The spin of six strongly repelling electrons on a seven-site cluster with 11 bonds

The seven sites have one orbital each, and the 11 bonds are 1–2–3–4–5–6, 1–4, 1–5, 1–6, 1–7, 3–7 and 4–7. The Hamiltonian is H = −t Σ hᵢⱼ + U Σ nᵢ↑nᵢ↓, where hᵢⱼ = Σσ (c†ᵢσ cⱼσ + h.c.) hops along a bond. Here t = −1, so energies are in units of |t|.

This finite Hubbard model holds six electrons, and E(S) is its lowest energy with total spin S. Which spin does the ground state have at large U, and from which U on can that be proved?

Each U that suffices for the proof is rounded up, as are bounds marked ≤, and any U up to which a trial state wins is rounded down. Ratios and percentages come from the printed numbers.

The one-electron levels are −2.31176, −1.62871, −0.67842, −0.46208, 0.38026, 1.31683 and 3.38388. The fully polarized state fills the lowest six, for an energy of −3.3839 at any U. There is one hole, and the product of the matrix elements −t is positive around every loop, so Nagaoka's theorem puts that state among the lowest at U = ∞. Let T be the hopping, P project on states with no doubly occupied site, and Q = 1 − P. At U = ∞ only PTP is left.

S | multiplets in P | in Q | lowest of T | lowest of PTP
0 | 35 | 455 | −9.2378 | −3.0970
1 | 63 | 525 | −9.0214 | −3.2342
2 | 35 | 105 | −7.0125 | −3.3208
3 | 7 | 0 | −3.3839 | −3.3839

The septet wins at U = ∞, and since that state feels no repulsion, its energy E* ≈ −3.3839 is an upper bound at every U. For another spin, let γ be the height of PTP above E*, and κ the depth of T below E*, so that Q(H − E*)Q ≥ U − κ. With B = QTP, the Schur complement shows that this spin lies above E* once U > κ + ‖B(PTP − E*)⁻¹B†‖, and more crudely once U > κ + ‖B‖²/γ. For S = 2 the crude value is about 3.6286 + 15.38/0.0631. Keeping all of QHQ gives the exact U at which the spin passes E*. Each value is rounded up and verified (0.3 s in all), and covers every larger U.

S | κ | γ | ‖B‖² | U that suffices: crude | with the resolvent | with all of QHQ
0 | 5.8539 | 0.2869 | 23.64 | 88.3 | 41.6 | 34.7
1 | 5.6375 | 0.1497 | 21.78 | 152 | 48.8 | 42.1
2 | 3.6286 | 0.0631 | 15.38 | 248 | 56.3 | 51.5

So the ground state is a septet for every U ≥ 51.5. The crude test asks for 4.8 times that, and the resolvent for 1.09 times. Trial states show where full polarization fails. Moving the top electron to the lowest orbital with its spin reversed gains 3.6286, and costs U times the double occupancy Σ⟨nᵢ↑⟩⟨nᵢ↓⟩ = 0.690×0.329 + 0.885×0.201 + 0.615×0.215 + 0.762×0.095 + 0.649×0.00008 + 0.660×0.060 + 0.741×0.099 ≈ 0.723. A Gutzwiller factor g on the doubly occupied amplitudes trades one for the other.

g | ⟨T⟩ − E* ≤ | double occupancy ≤ | beats E* for U <
1 | −3.6285 | 0.72292 | 5.01
0.7 | −3.4485 | 0.56110 | 6.14
0.5 | −2.9391 | 0.39477 | 7.44
0.3 | −1.8203 | 0.19016 | 9.57
0.2 | −0.9878 | 0.09450 | 10.45
0.1 | −0.0314 | 0.02543 | 1.23
0.05 | 0.4573 | 0.00649 | never

The best state with one reversed spin beats E* up to U = 51.4. The threshold for full polarization therefore lies between 51.4 and 51.5. The table's best Gutzwiller state gets to 20% of the latter. Uncertified values of E(S) − E*, for the spins that depend on U, are:

U | S = 0 | S = 1 | S = 2
2 | −3.634 | −3.637 | −2.363
5 | −1.916 | −1.892 | −1.219
10 | −0.846 | −0.806 | −0.507
20 | −0.218 | −0.221 | −0.146
50 | 0.089 | 0.025 | −0.002
100 | 0.189 | 0.088 | 0.032
200 | 0.238 | 0.119 | 0.048

Other electron numbers N < 7 go the same way.

N | E* | other S | κ | γ | ‖B‖² | U with the resolvent | with all of QHQ
2 | −3.9405 (S = 1) | 0 | 0.6830 | 0.1591 | 14.44 | 16.1 | 11.4
3 | −4.9502 (S = 1/2) | 3/2 | −0.3313 | 0.3313 | 0.00 | 0 | 0
4 | −5.3270 (S = 0) | 1 | 1.6037 | 0.0451 | 16.19 | 102 | 97.1
4 | the same | 2 | −0.2460 | 0.2460 | 0.00 | 0 | 0
5 | −4.8503 (S = 3/2) | 1/2 | 3.7091 | 0.0928 | 22.06 | 86.2 | 80.7
5 | the same | 5/2 | −0.1496 | 0.1496 | 0.00 | 0 | 0